H₄³⁺ as a flat trigonal pyramid: a lower bound from the local energy of a combination of Slater functions

An electron moves around these fixed nuclei, with positions (x, y, z) in bohr:
  1: charge 1 at (0, 0, 0.48)
  2: charge 1 at (1.47, 0, −0.16)
  3: charge 1 at (−0.74, 1.27, −0.16)
  4: charge 1 at (−0.74, −1.27, −0.16)
E is the ground-state energy. In atomic units, without the constant repulsion between the nuclei, H = −∇²/2 + V, where V is the sum over the nuclei of −(charge)/(distance from the nucleus). Write Δ for ∇².
A variational calculation with many Gaussians gives E ≈ −2.3706 (computed). The task is to prove a lower bound without a basis set.

Terms that are alike share a coefficient, and are written as sums:
  Σ is over all the nuclei
  Σ_A is over nucleus 1
  Σ_B is over nuclei 2, 3 and 4
  Σ_K is over the pairs (1, 2), (1, 3) and (1, 4), 1.6 apart
Inside a sum, a is the electron's distance from the first nucleus and b from the second. So |∇a| = 1 and Δa = 2/a, and c = ∇a·∇b is the cosine of the angle between the directions to the two nuclei. Also r² = x² + y² + z².

For a positive function P, which may have cusps but no kink across a surface, the local energy of φ = P is
  W = Hφ/φ = V − ΔP/(2P).
For any state ψ, integration by parts gives ⟨ψ|H − W|ψ⟩ = ∫|∇ψ − ψ∇φ/φ|²/2 ≥ 0, so E ≥ inf W (Barta's inequality). If P is a linear combination of fixed functions, W ≥ a given bound is one linear constraint on the coefficients for each point, so the best bound comes from linear programs, and needs no integrals. Only a few constraints are active. Adding a multiple of f to P changes W at the rate ((V − W)f − Δf/2)/P. The sum of these rates, weighted by the active constraints' Lagrange multipliers, is the rate at which the best bound starts to change, so it gives the coefficient's sign. The exception is an f that outgrows P far away, as a negative coefficient would then make P negative. Limits are for ε → 0⁺. Where W diverges, the constraint is that its leading coefficient is not negative, and the rates are those of that coefficient. The rates use the printed coefficients. Multipliers and optimized values are only computed. The multipliers add up to 1, apart from those where W diverges, and negligible ones are left out. “Proved” means that P > 0 and W ≥ the bound were verified for all configurations by interval arithmetic on boxes, with 1/r as a coordinate far away, and with each pole bounded through its coefficient. Proved bounds are rounded down, and the gaps and their percentages come from the bounds and E as printed.

Far away, W tends to −k²/2 if P falls off as exp(−kr), so the bound can only approach E if k ≤ √(−2E) ≈ 2.18. Start with equal orbitals on all the nuclei, P = Σ(exp(−1.9a)). At a nucleus, W has a pole with coefficient 1.9/P minus the charge. For one nucleus of each kind:
  nucleus 1: P ≈ 1.143, coefficient 0.662
  nucleus 2: P ≈ 1.063, coefficient 0.787
No pole is negative, and E ≥ −3.24 is proved, which leaves a gap of 0.87 to the computed E. W is lowest at (−0.1, 0, −0.5), 0.99 from nucleus 1, which is constraint (1).

Each new term comes from a scan of simple ones, with exponents and constants sized from the variational calculation. Every candidate in turn is added, with all the coefficients roughly optimized, and is set aside if that fails or makes them very large. One of the rest is picked by how close its bound comes to the computed E, with a penalty for a long formula. The other candidates shown are sampled afterwards, favouring those that gain, but leaving out any that beat it or nearly tie. Pairs of the candidates shown are tried too, though some may be skipped. A pair is kept only if it looks clearly better than those tried that include the term picked and have no tiny coefficient. The search also tries dropping a term that it added earlier. These tries are reported only when they are adopted.

Round 1. About 60 candidates are tried for a term βf, including these:
  f = Σ_K((a² − b²) exp(−3a)), Δf = Σ_K((−18a + 6b²/a + 9a² − 9b² + 12bc) exp(−3a)).
  f = Σ_K((a + b) exp(−0.95a − 0.95b)), Δf = Σ_K((2/a − 1.9(a + b)/a + 2/b − 1.9(a + b)/b − 3.8(1 + c) + 1.805(1 + c)(a + b)) exp(−0.95a − 0.95b)). It outgrows P far away, so β ≥ 0.
  f = Σ_K(exp(−0.95a − 0.95b)/(a + b)), Δf = Σ_K((−1.9/(a(a + b)) − 1.9/(b(a + b)) + 1.805(1 + c)/(a + b) − 2/(a(a + b)²) − 2/(b(a + b)²) + 3.8(1 + c)/(a + b)² + 4(1 + c)/(a + b)³) exp(−0.95a − 0.95b)).
  f = Σ_K(exp(−0.95a − 0.95b)), Δf = Σ_K((−1.9/a − 1.9/b + 1.805(1 + c)) exp(−0.95a − 0.95b)).
  f = Σ_K(exp(−1.9a − 0.95b)), Δf = Σ_K((−3.8/a − 1.9/b + 0.9025(5 + 4c)) exp(−1.9a − 0.95b)).
  f = z² exp(−3√(1 + r²)), Δf = (2 + 9r²z²/(1 + r²) + 3r²z²/((1 + r²)√(1 + r²)) − 21z²/√(1 + r²)) exp(−3√(1 + r²)).
  f = Σ_B(exp(−1.9a)), Δf = Σ_B((3.61 − 3.8/a) exp(−1.9a)).
With all the coefficients optimized again:
  f | rate at (1) | best β | bound
  Σ_K((a² − b²) exp(−3a)) | 2.6 | 0.049 | −3.11
  Σ_K((a + b) exp(−0.95a − 0.95b)) | 2.1 | 0.96 | −2.90
  Σ_K(exp(−0.95a − 0.95b)/(a + b)) | 0.023 | no gain (meaning under about 1% of what is left to gain)
  Σ_K(exp(−0.95a − 0.95b)) | 0.62 | 16 | −2.63
  Σ_K(exp(−1.9a − 0.95b)) | 0.042 | no gain
  z² exp(−3√(1 + r²)) | 0.12 | no gain
  Σ_B(exp(−1.9a)) | −0.16 | −0.58 | −3.13
Keep Σ_K(exp(−0.95a − 0.95b)), so that P = Σ(exp(−1.9a)) + β Σ_K(exp(−0.95a − 0.95b)).
With β = 16, E ≥ −2.63 is proved, which leaves a gap of 0.26.

Round 2. About 60 candidates are tried for a term γf, including these:
  f = Σ_K(ab exp(−1.5a − 1.5b)), Δf = Σ_K((2a/b + 2b/a − 6a − 6b + 2c + 4.5ab − 3ac − 3bc + 4.5abc) exp(−1.5a − 1.5b)).
  f = exp(−1.9√(3 + r²)), Δf = (3.61r²/(3 + r²) + 1.9r²/((3 + r²)√(3 + r²)) − 5.7/√(3 + r²)) exp(−1.9√(3 + r²)).
  f = Σ_A(a² exp(−1.9a)), Δf = Σ_A((6 − 11.4a + 3.61a²) exp(−1.9a)). It outgrows P far away, so γ ≥ 0.
  f = Σ_K(ab exp(−3a − 3b)), Δf = Σ_K((2a/b + 2b/a − 6a(2 + c) − 6b(2 + c) + 2c + 18ab(1 + c)) exp(−3a − 3b)).
With all the coefficients optimized again:
  f | best γ | bound
  Σ_K(ab exp(−1.5a − 1.5b)) | 0.61 | −2.623
  exp(−1.9√(3 + r²)) | 13 | −2.492
  Σ_A(a² exp(−1.9a)) | 0.092 | −2.625
  Σ_K(ab exp(−3a − 3b)) | −52 | −2.567
Keep exp(−1.9√(3 + r²)), so that P = Σ(exp(−1.9a)) + β Σ_K(exp(−0.95a − 0.95b)) + γ exp(−1.9√(3 + r²)).
With γ = 13 and β = 1.9, E ≥ −2.495 is proved, which leaves a gap of 0.12.
At the optimum, the active constraints are:
  (1) (−1, 0.4, −0.2), 0.91 from nucleus 3: multiplier 0.44
  (2) (−0.01, 0, 0.92), 0.44 from nucleus 1: multiplier 0.42
  (3) (0, 0, 0.05), 0.43 from nucleus 1: multiplier 0.14

Round 3. So far k = 1.9. Try other values in P = Σ(exp(−ka)) + β Σ_K(exp(−0.5ka − 0.5kb)) + γ exp(−k√(3 + r²)), optimizing the coefficients for each:
  k = 1.5: set aside (meaning that the optimization failed, or made a coefficient far larger)
  k = 1.7: −2.571
  k = 1.8: −2.519
  k = 1.9: −2.492
  k = 2: −2.493
  k = 2.1: −2.517
So k stays at 1.9.

Round 4. About 60 candidates are tried for a term δf, including these:
  f = Σ_A(a² exp(−1.9a)). It outgrows P far away, so δ ≥ 0.
  f = Σ_B(a² exp(−6a)), Δf = Σ_B((6 − 36a + 36a²) exp(−6a)).
  f = Σ_B(exp(−1.9a)/(3 + a)), Δf = Σ_B((−3.8/(a(3 + a)) + 3.61/(3 + a) − 2/(a(3 + a)²) + 3.8/(3 + a)² + 2/(3 + a)³) exp(−1.9a)).
  f = Σ_K(ab exp(−1.5a − 1.5b)).
  f = Σ_K(exp(−0.95a − 0.95b)/(a + b)).
With all the coefficients optimized again:
  f | rates at (1), (2), (3) | weighted sum | best δ | bound
  Σ_A(a² exp(−1.9a)) | 0.064, −0.32, −0.27 | −0.14 | no gain
  Σ_B(a² exp(−6a)) | −0.0090, −0.0012, −0.0040 | −0.0050 | −1.1 | −2.488
  Σ_B(exp(−1.9a)/(3 + a)) | −0.032, −0.032, −0.053 | −0.035 | −1.3 | −2.464
  Σ_K(ab exp(−1.5a − 1.5b)) | 0.054, −0.013, −0.057 | 0.010 | 0.22 | −2.491
  Σ_K(exp(−0.95a − 0.95b)/(a + b)) | −0.026, −0.091, 0.058 | −0.042 | −1.0 | −2.468
Keep Σ_B(exp(−1.9a)/(3 + a)), so that P = Σ(exp(−1.9a)) + β Σ_K(exp(−0.95a − 0.95b)) + γ exp(−1.9√(3 + r²)) + δ Σ_B(exp(−1.9a)/(3 + a)).
With δ = −1.2, γ = 11 and β = 2.2, E ≥ −2.465 is proved, which leaves a gap of 0.094.
At the optimum, the active constraints are:
  (1) (−0.73, 0.72, −0.53), 0.66 from nucleus 3: multiplier 0.85
  (2) (0, 0, 1), 0.52 from nucleus 1: multiplier 0.15

Round 5. About 60 candidates are tried for a term ηf, including these:
  f = Σ_K((b² − a²) exp(−3b)), Δf = Σ_K((6a²/b − 18b − 9a² + 12ac + 9b²) exp(−3b)).
  f = Σ_K(exp(−0.95a − 0.95b)/(a + b)).
  f = Σ_K((b − a) exp(−1.9b)), Δf = Σ_K((−2/a + 2/b − 3.8(b − a)/b + 3.8(c − 1) + 3.61(b − a)) exp(−1.9b)).
  f = Σ_K((a − b) exp(−1.9a)), Δf = Σ_K((2/a − 3.8(a − b)/a − 2/b + 3.8(c − 1) + 3.61(a − b)) exp(−1.9a)).
With all the coefficients optimized again:
  f | rates at (1), (2) | weighted sum | best η | bound
  Σ_K((b² − a²) exp(−3b)) | 0.77, −0.028 | 0.65 | 0.033 | −2.446
  Σ_K(exp(−0.95a − 0.95b)/(a + b)) | −0.016, −0.096 | −0.028 | −0.99 | −2.445
  Σ_K((b − a) exp(−1.9b)) | 0.25, −0.025 | 0.21 | 0.099 | −2.443
  Σ_K((a − b) exp(−1.9a)) | 0.30, −1.4 | 0.045 | 0.020 | −2.463
Keep Σ_K((b − a) exp(−1.9b)), so that P = Σ(exp(−1.9a)) + β Σ_K(exp(−0.95a − 0.95b)) + γ exp(−1.9√(3 + r²)) + δ Σ_B(exp(−1.9a)/(3 + a)) + η Σ_K((b − a) exp(−1.9b)).
With η = 0.1, δ = −0.88, γ = 12 and β = 1.45, E ≥ −2.445 is proved, which leaves a gap of 0.074.
At the optimum, the active constraints are:
  (1) (−0.7, 0, 0.3), 0.72 from nucleus 1: multiplier 0.47
  (2) (0, 0, 1), 0.52 from nucleus 1: multiplier 0.29
  (3) (−0.57, 0.9, −0.52), 0.54 from nucleus 3: multiplier 0.22
  (4) (−0.9, 0, 0.1), 0.98 from nucleus 1: multiplier 0.02
  (5) (ε − 0.74, 1.27, −0.16), on nucleus 3: the coefficient of 1/ε in W, multiplier 0.058

Round 6. About 60 candidates are tried for a term ζf, including these:
  f = Σ_K(exp(−0.95a − 0.95b)/(a + b)).
  f = Σ_B(exp(−1.9a)).
  f = exp(−1.9√(1 + r²)), Δf = (3.61r²/(1 + r²) + 1.9r²/((1 + r²)√(1 + r²)) − 5.7/√(1 + r²)) exp(−1.9√(1 + r²)).
  f = Σ_K((b² − a²) exp(−6b)), Δf = Σ_K((12a²/b − 36b − 36a² + 24ac + 36b²) exp(−6b)).
  f = Σ_A(a exp(−3a)), Δf = Σ_A((2/a − 12 + 9a) exp(−3a)).
  f = z² exp(−1.9√(1 + r²))/(1 + r²), Δf = (2/(1 + r²) − 13.3z²/((1 + r²)√(1 + r²)) − 14z²/(1 + r²)² + 3.61r²z²/(1 + r²)² + 9.5r²z²/((1 + r²)²√(1 + r²)) + 8r²z²/(1 + r²)³) exp(−1.9√(1 + r²)).
With all the coefficients optimized again:
  f | rates at (1), (2), (3), (4), (5) | weighted sum | best ζ | bound
  Σ_K(exp(−0.95a − 0.95b)/(a + b)) | −0.016, −0.11, 0.0044, −0.047, 0.060 | −0.036 | −0.67 | −2.431
  Σ_B(exp(−1.9a)) | −0.18, −0.14, 0.23, −0.17, 0.77 | −0.033 | −0.085 | −2.442
  exp(−1.9√(1 + r²)) | 0.034, −0.018, −0.034, 0.035, −0.030 | 0.0022 | no gain
  Σ_K((b² − a²) exp(−6b)) | −0.00087, −0.0011, 1.0, 0.0038, −11 | −0.42 | no gain
  Σ_A(a exp(−3a)) | 0.069, 0.21, −0.040, 0.0032, −0.011 | 0.084 | 0.26 | −2.434
  z² exp(−1.9√(1 + r²))/(1 + r²) | −0.022, 0.074, −0.0090, −0.041, −0.00024 | 0.0083 | no gain
Keep Σ_K(exp(−0.95a − 0.95b)/(a + b)), so that P = Σ(exp(−1.9a)) + β Σ_K(exp(−0.95a − 0.95b)) + γ exp(−1.9√(3 + r²)) + δ Σ_B(exp(−1.9a)/(3 + a)) + η Σ_K((b − a) exp(−1.9b)) + ζ Σ_K(exp(−0.95a − 0.95b)/(a + b)).
With ζ = −0.7, η = 0.09, δ = −0.73, γ = 10.2 and β = 2.66, E ≥ −2.433 is proved, which leaves a gap of 0.062.

In all, P = Σ(exp(−1.9a)) + 2.66 Σ_K(exp(−0.95a − 0.95b)) + 10.2 exp(−1.9√(3 + r²)) − 0.73 Σ_B(exp(−1.9a)/(3 + a)) + 0.09 Σ_K((b − a) exp(−1.9b)) − 0.7 Σ_K(exp(−0.95a − 0.95b)/(a + b))
gives E ≥ −2.433. The gap is 2.6% of the binding energy, −E.